Local energies for the quantum dimer model on a graph of twelve sites and 16 bonds

The bonds ⟨ij⟩ are 1–2, 1–3, 2–4, 3–4, 3–5, 4–6, 4–7, 5–7, 6–8, 6–9, 7–9, 8–10, 9–10, 9–11, 10–12, 11–12. The states are the coverings of all sites by disjoint bonds. Each way of re-pairing two dimers has amplitude −t, and adds v to the energy of the covering that allows it. Enclose the lowest eigenvalue E₀ for
  (a) t = 1; v = −1
  (b) t = 3; v = −2

Bounds are rounded outwards (lower ones down, upper ones up). Percentages come from the rounded numbers as printed.

(a) No off-diagonal element is positive, so by Perron–Frobenius some ground state is nonnegative and has every symmetry. Up to the site permutation (1 12)(2 11)(3 10)(4 9)(5 8)(6 7), the amplitudes (with their weights) are ψ₁ on [1–2 3–4 5–7 6–8 9–10 11–12] (1), ψ₂ on [1–2 3–4 5–7 6–8 9–11 10–12] (2), ψ₃ on [1–2 3–4 5–7 6–9 8–10 11–12] (2), ψ₄ on [1–2 3–5 4–6 7–9 8–10 11–12] (1), ψ₅ on [1–2 3–5 4–7 6–8 9–11 10–12] (2), ψ₆ on [1–2 3–5 4–7 6–9 8–10 11–12] (1), ψ₇ on [1–3 2–4 5–7 6–8 9–11 10–12] (1). The weight w counts the configurations that share an amplitude. H is symmetric for the squared norm Σ wψ², and ⟨H⟩ = Σ wψ(Hψ)/Σ wψ². On the amplitudes, H acts as
  (Hψ)₁ = −4ψ₁ − 2ψ₂ − 2ψ₃
  (Hψ)₂ = −ψ₁ − 3ψ₂ − ψ₅ − ψ₇
  (Hψ)₃ = −ψ₁ − 3ψ₃ − ψ₅ − ψ₆
  (Hψ)₄ = −ψ₄ − ψ₆
  (Hψ)₅ = −ψ₂ − ψ₃ − 2ψ₅
  (Hψ)₆ = −2ψ₃ − ψ₄ − 3ψ₆
  (Hψ)₇ = −2ψ₂ − 2ψ₇
The row sums are −8, −6, −6, −2, −4, −6, −4, so E₀ ≥ −8 (Gershgorin).

For any positive ψ, the lowest level is a weighted average of the entry-by-entry ratios Hψ/ψ, as the overlap of ψ with that nonnegative ground state shows. So the least ratio is a lower bound (Barta), while ⟨H⟩ is an upper bound. ψ = (6, 3, 4, 1, 2, 3, 2) gives Hψ = (−38, −19, −23, −4, −11, −18, −10), with ratios of about −6.33, −6.33, −5.75, −4, −5.5, −6, −5. The least gives E₀ ≥ −19/3 ≥ −6.3334, and ⟨H⟩ = (−228 − 114 − 184 − 4 − 44 − 54 − 20)/(36 + 18 + 32 + 1 + 8 + 9 + 4) = −6.

ψ = (20, 10, 11, 2, 6, 8, 5) gives Hψ = (−122, −61, −67, −10, −33, −48, −30), with ratios of about −6.1, −6.1, −6.09, −5, −5.5, −6, −6. The least gives E₀ ≥ −61/10 = −6.1, and ⟨H⟩ = (−2440 − 1220 − 1474 − 20 − 396 − 384 − 150)/(400 + 200 + 242 + 4 + 72 + 64 + 25) = −6084/1007 ≤ −6.0417.

ψ = (71, 35, 38, 6, 18, 27, 18) gives Hψ = (−430, −212, −230, −33, −109, −163, −106), with ratios of about −6.06, −6.06, −6.05, −5.5, −6.06, −6.04, −5.89. The least gives E₀ ≥ −212/35 ≥ −6.0572, and ⟨H⟩ = (−30530 − 14840 − 17480 − 198 − 3924 − 4401 − 1908)/(5041 + 2450 + 2888 + 36 + 648 + 729 + 324) = −5637/932 ≤ −6.0482.

Hence −6.0572 ≤ E₀ ≤ −6.0482, a gap of 0.44% of the trial energy's depth below the best unsymmetrized configuration (at −4). Numerically (uncertified) E₀ ≈ −6.04867, so the lower bound has 95% of the slack.

(b) Now
  (Hψ)₁ = −8ψ₁ − 6ψ₂ − 6ψ₃
  (Hψ)₂ = −3ψ₁ − 6ψ₂ − 3ψ₅ − 3ψ₇
  (Hψ)₃ = −3ψ₁ − 6ψ₃ − 3ψ₅ − 3ψ₆
  (Hψ)₄ = −2ψ₄ − 3ψ₆
  (Hψ)₅ = −3ψ₂ − 3ψ₃ − 4ψ₅
  (Hψ)₆ = −6ψ₃ − 3ψ₄ − 6ψ₆
  (Hψ)₇ = −6ψ₂ − 4ψ₇
The row sums are −20, −15, −15, −5, −10, −15, −10, so E₀ ≥ −20.

ψ = (3, 2, 2, 1, 1, 2, 1) gives Hψ = (−48, −27, −30, −8, −16, −27, −16), with ratios −16, −13.5, −15, −8, −16, −13.5, −16. The least gives E₀ ≥ −16, and ⟨H⟩ = (−144 − 108 − 120 − 8 − 32 − 54 − 16)/(9 + 8 + 8 + 1 + 2 + 4 + 1) = −482/33 ≤ −14.6060.

ψ = (18, 10, 11, 2, 6, 8, 6) gives Hψ = (−270, −150, −162, −28, −87, −120, −84), with ratios of about −15, −15, −14.73, −14, −14.5, −15, −14. The least gives E₀ ≥ −15, and ⟨H⟩ = (−4860 − 3000 − 3564 − 56 − 1044 − 960 − 504)/(324 + 200 + 242 + 4 + 72 + 64 + 36) = −6994/471 ≤ −14.8492.

ψ = (82, 45, 49, 9, 26, 37, 25) gives Hψ = (−1220, −669, −729, −129, −386, −543, −370), with ratios of about −14.88, −14.87, −14.88, −14.33, −14.85, −14.68, −14.8. The least gives E₀ ≥ −610/41 ≥ −14.8781, and ⟨H⟩ = (−100040 − 60210 − 71442 − 1161 − 20072 − 20091 − 9250)/(6724 + 4050 + 4802 + 81 + 1352 + 1369 + 625) ≤ −14.8537.

Hence −14.8781 ≤ E₀ ≤ −14.8537, a gap of 0.36% of the trial energy's depth below the best unsymmetrized configuration (at −8). Numerically E₀ ≈ −14.8543, so the lower bound has 98% of the slack.